12 repelling beads joined by 11 springs into a tree

Classical beads a to l move in three dimensions. Each of the springs ab, bc, bl, cd, ck, de, dh, ef, eg, hi, hj has the energy r²/2, and each of the 66 pairs of beads adds 1/r³, r being their distance. Springs can cross. Enclose the lowest energy E₀.

Bounds are rounded outwards (lower ones down, upper ones up), the best c down, and energies in other dimensions up. Unless stated otherwise, gaps come from the printed bounds.

For any w > 0, 1/r³ ≥ m(w) − wr²/2 with m = (5/2)(w/3)^(3/5), and equality at w = 3/r⁵. Giving each pair a weight w leaves Σ m(w) plus a quadratic form in the positions, with the matrix Ω = L − L(w), where L is the springs' graph Laplacian and L(w) that of the weights. So Ω ⪰ 0 proves E₀ ≥ Σ m(w).

Equal weights. The degrees are 1, 3, 3, 3, 3, 1, 1, 3, 1, 1, 1, 1, and det(λ − L) = λ(λ − 1)³(λ − 3)(λ² − 4λ + 1)(λ⁵ − 12λ⁴ + 48λ³ − 72λ² + 35λ − 4). Its lowest nonzero root, 0.163559, must cover the eigenvalue 12w of L(w), so w = 0.01362 (rounded down) and E₀ ≥ 6.48.

Paths. There are 11, 15, 16, 16, 8 pairs at graph distances D = 1, 2, 3, 4, 5. Try w = c/D⁵. By Cauchy–Schwarz a pair's r² is at most D times the sum of r² along a shortest path, so it loads each spring there by c/D⁴, shared equally among such paths. The loads, divided by c, are
cd: 1 + 4/16 + 10/81 + 12/256 + 8/625 = 1.4331
de dh: 1 + 4/16 + 8/81 + 10/256 + 4/625 = 1.3942
bc: 1 + 4/16 + 6/81 + 8/256 + 8/625 = 1.3681
ck: 1 + 2/16 + 4/81 + 4/256 = 1.19
ef eg hi hj: 1 + 2/16 + 2/81 + 4/256 + 2/625 = 1.1685
ab bl: 1 + 2/16 + 2/81 + 2/256 + 4/625 = 1.1639
Loads up to 1 keep Ω ⪰ 0, so c ≈ 0.6978. The unrounded c gives m ≈ 1.0421, 0.1303, 0.0386, 0.0163, 0.0083 and E₀ ≥ 14.36. Testing Ω directly allows c = 0.7833, for 15.39.

Free weights. E is convex in the Gram matrix of the beads, so its minimum in 11 dimensions is easy to find, and its unrounded distances give the best w, here rounded down.
pairs | D | r | w | m | r in 3D
ab bl | 1 | 1.305 | 0.791 | 1.1235 | 1.31
bc | 1 | 1.380 | 0.598 | 0.9499 | 1.38
cd | 1 | 1.405 | 0.548 | 0.9014 | 1.41
ck | 1 | 1.315 | 0.763 | 1.0995 | 1.31
de dh | 1 | 1.389 | 0.579 | 0.9317 | 1.39
ef eg hi hj | 1 | 1.308 | 0.784 | 1.1175 | 1.31
ac cl | 2 | 2.396 | 0.0379 | 0.1815 | 2.40
al | 2 | 2.105 | 0.0726 | 0.2681 | 2.09
bd | 2 | 2.575 | 0.0265 | 0.1464 | 2.59
bk | 2 | 2.196 | 0.0587 | 0.2360 | 2.18
ce ch | 2 | 2.439 | 0.0347 | 0.1721 | 2.45
df dg di dj | 2 | 2.413 | 0.0367 | 0.1780 | 2.42
dk | 2 | 2.303 | 0.0463 | 0.2047 | 2.31
eh | 2 | 2.366 | 0.0405 | 0.1889 | 2.36
fg ij | 2 | 2.092 | 0.0747 | 0.2727 | 2.08
ad dl | 3 | 3.474 | 0.00593 | 0.0596 | 3.50
ak kl | 3 | 3.040 | 0.0115 | 0.0887 | 3.02
be bh | 3 | 3.475 | 0.00592 | 0.0596 | 3.49
cf cg ci cj | 3 | 3.319 | 0.00744 | 0.0683 | 3.31–3.35
ei ej fh gh | 3 | 3.232 | 0.00851 | 0.0741 | 3.22–3.24
ek hk | 3 | 3.172 | 0.00933 | 0.0783 | 3.18
ae ah el hl | 4 | 4.285 | 0.00207 | 0.0317 | 4.02–4.59
bf bg bi bj | 4 | 4.241 | 0.00218 | 0.0327 | 4.06–4.47
fi fj gi gj | 4 | 3.978 | 0.00301 | 0.0397 | 3.67–4.24
fk gk ik jk | 4 | 3.946 | 0.00313 | 0.0406 | 3.61–4.28
af ag ai aj fl gl il jl | 5 | 4.977 | 0.000982 | 0.0203 | 4.31–5.64
Ω has the diagonal 0.073, 0.714, 0.916, 1.063, 0.741, 0.075, 0.075, 0.741, 0.075, 0.075, 0.078, 0.073, and exact elimination finds only the positive pivots 0.07, 0.116, 0.153, 0.268, 0.417, 0.001, 0.001, 0.02, 0.0004, 0.0002, 0.0003. So E₀ ≥ 16.423. Weights of 14 digits (0.03 s) give 16.430, and with the best of 150 descents in 3D,
16.430 ≤ E₀ ≤ 16.445.

Relative to the upper bound, the gap is 61% with equal weights, 13% with paths, 6.4% with the best c and 0.091% with free weights. The relaxed optimum spans 6 dimensions (numerically), with Σx² = 34.8, 16.4, 4.14, 2.21, 2.19, 2.19 along its principal axes. The trial has Σx² = 35.7, 18.6, 8.15. Of the gap, from unrounded values, 0.7% is the quadratic form Ω, and the tangents lose 99.3%, led by the rows of af (34.3%), fk (26.6%) and fi (17.0%). The best energies found in 1D (42.653) and in 2D (16.594) obey the same bound.